Gap of an Ising-like XXZ ferromagnet on the martini lattice

Spins ½ sit on the martini lattice, a honeycomb with every second site replaced by a triangle (each triangle site has 2 triangle bonds and 1 linking bond; each lone site has 3 linking bonds). H sums a term h over the bonds: P + (1/2)Q on triangle bonds and P + Q on linking bonds, where P projects on |↑↑⟩ − |↓↓⟩ and Q on the singlet. Bound the least nonzero level Δ in the limit of large tori.

All bounds are rounded outwards (lower ones down, upper ones up). The percentage width comes from the printed bounds.

In Pauli matrices, h = 3/8 − (3/8)XX′ + (1/8)YY′ + (1/8)ZZ′ on triangle bonds and h = 1/2 − (1/2)XX′ on linking bonds. The two uniform products of |↑⟩ ± |↓⟩ have zero energy, and overlap by 0 per site.

Upper bounds. Call one ground state's spin 0 and the orthogonal spin 1. Then h on triangle bonds gives 01 the energy 3/4, with amplitude 1/4 for 01 ↔ 10; h on linking bonds gives 01 the energy 1, with amplitude 0 for 01 ↔ 10. Waves of a few flips become orthogonal to both ground states on large tori. One flip spread evenly over all sites costs 3/2 × 1 + 3/2 × 1 = 3. The normalized uniform waves of one flip on triangle sites and one flip on lone sites have the matrix [[3,0], [0,3]], whose lowest level gives Δ ≤ 3.01. The best one-flip Bloch wave found gives Δ ≤ 2.26.

Lower bounds come from H² ≥ γH. In H², products of disjoint bonds are ≥ 0, and adjacent ones obey {h,h′} ≥ −c(h + h′), with c set by the worse parity sector of three spins:
linking then linking, on ↑↑↑, ↓↓↑, ↓↑↓, ↑↓↓: h + h′ = [[2,−1,0,−1], [−1,2,−1,0], [0,−1,2,−1], [−1,0,−1,2]]/2, {h,h′} = [[1,−1,1,−1], [−1,1,−1,1], [1,−1,1,−1], [−1,1,−1,1]]/2, c = 0
linking then triangle, on ↑↑↑, ↓↓↑, ↓↑↓, ↑↓↓: h + h′ = [[4,−2,0,−2], [−2,3,−1,0], [0,−1,3,−2], [−2,0,−2,4]]/4, {h,h′} = [[4,−3,3,−4], [−3,2,−2,3], [3,−2,2,−3], [−4,3,−3,4]]/8, c = (−4 + √21)/10 ≤ 0.059
triangle then triangle, on ↑↑↑, ↓↓↑, ↓↑↓, ↑↓↓: h + h′ = [[4,−2,0,−2], [−2,3,−1,0], [0,−1,2,−1], [−2,0,−1,3]]/4, {h,h′} = [[8,−6,4,−6], [−6,4,−3,5], [4,−3,2,−3], [−6,5,−3,4]]/16, c = 1/12
Also (1/2)h ≤ h² ≤ h on triangle bonds and h² = h on linking bonds. So the weakest bonds, the triangle ones, are left with γ = 1/2 − 2 × 0.059 − 2 × 1/12, and Δ ≥ 0.215.

Knabe's argument squares the star of bonds at each site, which counts each adjacent pair once and each h² twice. The star of 3 at triangle sites has gap (13 − √57)/8 ≥ 0.681 and the star of 3 at lone sites has gap 1. Then the weakest bonds, the triangle ones, are left with γ = 0.681 + 0.681 − 1, and Δ ≥ 0.362.
The triangles of bonds have gap 5/4. Square each instead, correct the count of h², and pay c for the adjacent pairs left over. Then the weakest bonds, the linking ones, are left with γ = 1 − 2 × 0.059 − 2 × 0, and Δ ≥ 0.882.

A semidefinite program instead splits H² − γH, sharing out its nearby products and each P and Q among clusters so that every cluster's operator is ≥ 0:
clusters added | shapes so far | unknown weights | Δ ≥ | seconds
three connected sites | 3 | 8 | 0.999 | 0.03
a site with its neighbours and all their mutual bonds | 5 | 21 | 0.999 | 0.06
all connected sets of 4 | 7 | 36 | 0.999 | 0.08
all connected sets of 5 | 12 | 95 | 0.999 | 0.2
Without the products of disjoint bonds, the last row would give 0.999.

So 0.999 ≤ Δ ≤ 2.26, a width of 56% of the upper bound.